A quantum Hall bilayer at total filling 2/5 of the n = 1 Landau level, with softened Coulomb repulsion

Spin-polarized electrons, half in each of two infinite planes, are confined to the n = 1 Landau level, at total filling ν = 2/5, with no tunnelling. Lengths are in magnetic lengths ℓ, and energies in e²/ℓ. The Coulomb law is softened over a length 2. The pair potential is v(r) = 1/√(r² + 4), with transform v̂(k) = 2π exp(−2k)/k. The level's form factor is F = 1 − (1/2)x, with x = k². Between the layers it is v_o = v(√(r² + d²)), for separations d = 0.3, 0.8 and 2. We bound ε, the least interaction energy per particle less the uniform mean field, in this projected model.

Bounds are rounded outwards: lower ones and their terms down, and upper ones (the trial states' energies) up. Gaps and percentages come from the printed numbers.

A particle has on average aₘ ≥ 0 partners of relative angular momentum m in its own layer, and bₘ ≥ 0 in the other. The guiding centres Rⱼ have three nonnegative structure factors s = ⟨|Σⱼσⱼ exp(ik·Rⱼ)|²⟩/N, averaged over angles. In s₊, σ = 1 and the mean density's peak is removed; in s₋, σ = ±1 by layer; and in sₓ, σ flips the layer. With [f] = ∫s f exp(−x/2) dx, x = k² and Laguerre's Lₘ(x),

aₘ = 2/5 − 2(−1)ᵐ + ([Lₘ]₊ + [Lₘ]₋)/2, bₘ = 2/5 + ([Lₘ]₊ − [Lₘ]₋)/2, [Lₘ]ₓ = (−1)ᵐ(2 − bₘ).

The last relation holds because swapping a pair's labels is, by the statistics, swapping its positions. Likewise aₘ = 0 for even m. With U_± = F²(v̂ ± v̂_o)/(8π), ε = ε₀ + ([U₊]₊ + [U₋]₋)/2, where ε₀ = −½∫(U₊ + U₋) exp(−x/2) dx = −0.17213, rounded down. Since s ≥ 0, any W ≤ U has [W] ≤ [U], and any Y ≥ 0 has [Y] ≥ 0. A certificate is a W whose moment the constraints bound from below. Interval arithmetic proves each inequality for all x > 0.

d = 0.3.
W₊ = 0.00104L₀ + 0.00024L₁ + 0.000725L₂ + 0.00043L₃ + 0.000125L₄ + 0.00002L₅ = 0.00258 − 0.00358x + 0.002965x²/2 − 0.00113x³/6 + 0.000225x⁴/24 − 0.00002x⁵/120 ≤ U₊
W₋ = 0.00036L₀ + 0.00024L₁ + 0.000165L₂ + 0.0001L₃ + 0.000045L₄ + 0.00002L₅ = 0.00093 − 0.00115x + 0.000935x²/2 − 0.00048x³/6 + 0.000145x⁴/24 − 0.00002x⁵/120 ≤ U₋

x | 0.5 | 1.2 | 2 | 2.3 | 4.9 | 8.5 | 9.7 | 13.3
U₊ | 0.09594 | 0.00807 | 0 | 0.00035 | 0.00554 | 0.00515 | 0.00453 | 0.00286
W₊ | 0.00114 | 0.00011 | −0.00001 | 0.00015 | 0.00341 | 0.00514 | 0.00414 | −0.00189
U₋ | 0.00076 | 0.00010 | 0 | 0.00001 | 0.00014 | 0.00017 | 0.00016 | 0.00012
W₋ | 0.00046 | 0.00010 | −0.00005 | −0.00006 | 0.00012 | −0.00006 | −0.00008 | −0.00020

So [W₊]₊ + [W₋]₋ = 0.00282 − 0.00516ν + 0.00068b₀ + 0.00048a₁ + 0.00056b₂ + 0.00053a₃ + 0.00033b₃ + 0.00008b₄ + 0.00004a₅, and ε ≥ −0.17213 + 0.00037 = −0.17176.

d = 0.8.
W₊ = 0.002792L₀ + 0.00135L₁ + 0.0013375L₂ + 0.0007575L₃ + 0.0002835L₄ + 0.0000705L₅ = 0.006591 − 0.007784x + 0.006016x²/2 − 0.0025965x³/6 + 0.000636x⁴/24 − 0.0000705x⁵/120 ≤ U₊
W₋ = 0.002068L₀ + 0.001351L₁ + 0.0009215L₂ + 0.0005495L₃ + 0.0002375L₄ + 0.0000705L₅ = 0.005198 − 0.006145x + 0.0047x²/2 − 0.0022045x³/6 + 0.00059x⁴/24 − 0.0000705x⁵/120 ≤ U₋
Y = 0.000001L₀ − 0.000001L₁ + 0.000001L₂ = 0.000001 − 0.000001x + 0.000001x²/2 ≥ 0

x | 0.5 | 1.3 | 2 | 2.3 | 5.3 | 7.8 | 9.7 | 14.8
U₊ | 0.09171 | 0.00505 | 0 | 0.00032 | 0.00503 | 0.00466 | 0.00380 | 0.00188
W₊ | 0.00340 | 0.00068 | −2×10⁻⁶ | 0.00004 | 0.00386 | 0.00465 | 0.00330 | 0.00163
U₋ | 0.00499 | 0.00044 | 0 | 0.00004 | 0.00088 | 0.00099 | 0.00089 | 0.00054
W₋ | 0.00267 | 0.00044 | −0.00026 | −0.00032 | 0.00088 | −0.00008 | −0.00144 | 0.00021
Y | 6×10⁻⁷ | 5×10⁻⁷ | 1×10⁻⁶ | 1×10⁻⁶ | 0.00001 | 0.00002 | 0.00004 | 0.00010

So [W₊]₊ + [W₋]₋ − [Y]ₓ = 0.006976 − 0.013182ν + 0.000725b₀ + 0.002701a₁ + 0.000417b₂ + 0.001307a₃ + 0.000208b₃ + 0.000046b₄ + 0.000141a₅, and ε ≥ −0.17213 + 0.00085 = −0.17128.

d = 2.
W₊ = 0.00892L₀ + 0.00543L₁ + 0.00381L₂ + 0.00229L₃ + 0.001155L₄ + 0.000505L₅ + 0.00017L₆ + 0.00004L₇ = 0.02232 − 0.028365x + 0.02605x²/2 − 0.01676x³/6 + 0.00763x⁴/24 − 0.002365x⁵/120 + 0.00045x⁶/720 − 0.00004x⁷/5040 ≤ U₊
W₋ = 0.00837L₀ + 0.00543L₁ + 0.00376L₂ + 0.00226L₃ + 0.001155L₄ + 0.000505L₅ + 0.00017L₆ + 0.00004L₇ = 0.02169 − 0.028175x + 0.02591x²/2 − 0.01673x³/6 + 0.00763x⁴/24 − 0.002365x⁵/120 + 0.00045x⁶/720 − 0.00004x⁷/5040 ≤ U₋
Y = 0.00001L₀ ≥ 0

x | 0.5 | 1 | 1.4 | 1.7 | 1.8 | 5.2 | 5.6 | 7.2
U₊ | 0.07526 | 0.01215 | 0.00245 | 0.00043 | 0.00017 | 0.00338 | 0.00344 | 0.00326
W₊ | 0.01106 | 0.00449 | 0.00159 | 0.00041 | 0.00016 | 0.00331 | 0.00341 | 0.00284
U₋ | 0.02143 | 0.00476 | 0.00111 | 0.00021 | 0.00009 | 0.00249 | 0.00259 | 0.00262
W₋ | 0.01051 | 0.00398 | 0.00111 | −0.00008 | −0.00033 | 0.00248 | 0.00252 | 0.00181
Y | 0.00001 | 0.00001 | 0.00001 | 0.00001 | 0.00001 | 0.00001 | 0.00001 | 0.00001

So [W₊]₊ + [W₋]₋ − [Y]ₓ = 0.022 − 0.04464ν + 0.00056b₀ + 0.01086a₁ + 0.00005b₂ + 0.00455a₃ + 0.00003b₃ + 0.00101a₅ + 0.00008a₇, and ε ≥ −0.17213 + 0.00207 = −0.17006.

Upper bounds come from Hartree–Fock states. In a coherent one every electron is in the layers' even superposition, and in a staggered one each layer has its own shifted copy of the pattern.

State | d = 0.3 | d = 0.8 | d = 2
coherent uniform occupation | −0.0686 | −0.0674 | −0.0622
coherent stripes | −0.1562 (period 5.4) | −0.1536 (period 5.5) | −0.1427 (period 5.5)
coherent triangular Wigner crystal | −0.1609 | −0.1583 | −0.1470
coherent triangular crystal of 2-particle bubbles | −0.1614 | −0.1588 | −0.1474
coherent triangular crystal of 3-particle bubbles | −0.1575 | −0.1551 | −0.1446
staggered stripes | −0.1558 (period 10.7) | −0.1523 (period 9.9) | −0.1458 (period 6.9)
staggered triangular Wigner crystal | −0.1609 | −0.1608 | −0.1607
staggered square Wigner crystal | −0.1613 | −0.1611 | −0.1604
staggered square crystal of 2-particle bubbles | −0.1608 | −0.1591 | −0.1526

Optimized lower bounds follow, first from the pair constraints up to a given m, and last with one group of them left out.

Constraints | d = 0.3 | d = 0.8 | d = 2 | Time
s ≥ 0 alone | −0.1722 | −0.1722 | −0.1722 | –
m ≤ 1 | −0.1722 | −0.1722 | −0.1722 | 0.09 s
m ≤ 3 | −0.1719 | −0.1717 | −0.1714 | 0.1 s
m ≤ 5 | −0.1718 | −0.1713 | −0.1703 | 0.2 s
m ≤ 7 | −0.1718 | −0.1713 | −0.1701 | 0.3 s
m ≤ 11 | −0.1717 | −0.1712 | −0.1700 | 0.4 s
m ≤ 15 | −0.1717 | −0.1712 | −0.1700 | 0.6 s
m ≤ 19 | −0.1717 | −0.1712 | −0.1699 | 0.7 s
m ≤ 19 without the statistics' zeros | −0.1717 | −0.1712 | −0.1700 | –
m ≤ 18 without aₘ ≥ 0 | −0.1720 | −0.1720 | −0.1719 | –
m ≤ 19 without bₘ ≥ 0 | −0.1721 | −0.1716 | −0.1702 | –
m ≤ 19 without sₓ ≥ 0 | −0.1717 | −0.1712 | −0.1699 | –

With gaps relative to the best trial energy:
At d = 0.3, −0.1717 ≤ ε ≤ −0.1614 (6.4%).
At d = 0.8, −0.1712 ≤ ε ≤ −0.1611 (6.3%).
At d = 2, −0.1699 ≤ ε ≤ −0.1607 (5.7%).

The first amplitudes at the relaxations' optima are uncertified, and 0 means under 0.0005.

m | 0 | 1 | 2 | 3 | 4 | 5 | 6 | 7
pseudopotential Vₘ in a layer | 0.323 | 0.287 | 0.260 | 0.237 | 0.217 | 0.201 | 0.187 | 0.176
d = 0.3, Vₘ across | 0.321 | 0.286 | 0.259 | 0.236 | 0.216 | 0.200 | 0.187 | 0.176
d = 0.3, aₘ | 0 | 0 | 0 | 0 | 0 | 0 | 0 | 3.54
d = 0.3, bₘ | 0 | 0.82 | 0 | 0 | 0 | 3.24 | 0.72 | 0
d = 0.8, Vₘ across | 0.311 | 0.278 | 0.253 | 0.231 | 0.213 | 0.197 | 0.185 | 0.174
d = 0.8, aₘ | 0 | 0 | 0 | 0 | 0 | 0 | 0 | 2.57
d = 0.8, bₘ | 0 | 0.83 | 0 | 0 | 0 | 3.67 | 0.11 | 0
d = 2, Vₘ across | 0.265 | 0.243 | 0.224 | 0.208 | 0.195 | 0.183 | 0.173 | 0.164
d = 2, aₘ | 0 | 0 | 0 | 0 | 0 | 0 | 0 | 1.21
d = 2, bₘ | 0 | 1.03 | 0 | 0 | 0 | 2.71 | 0.60 | 0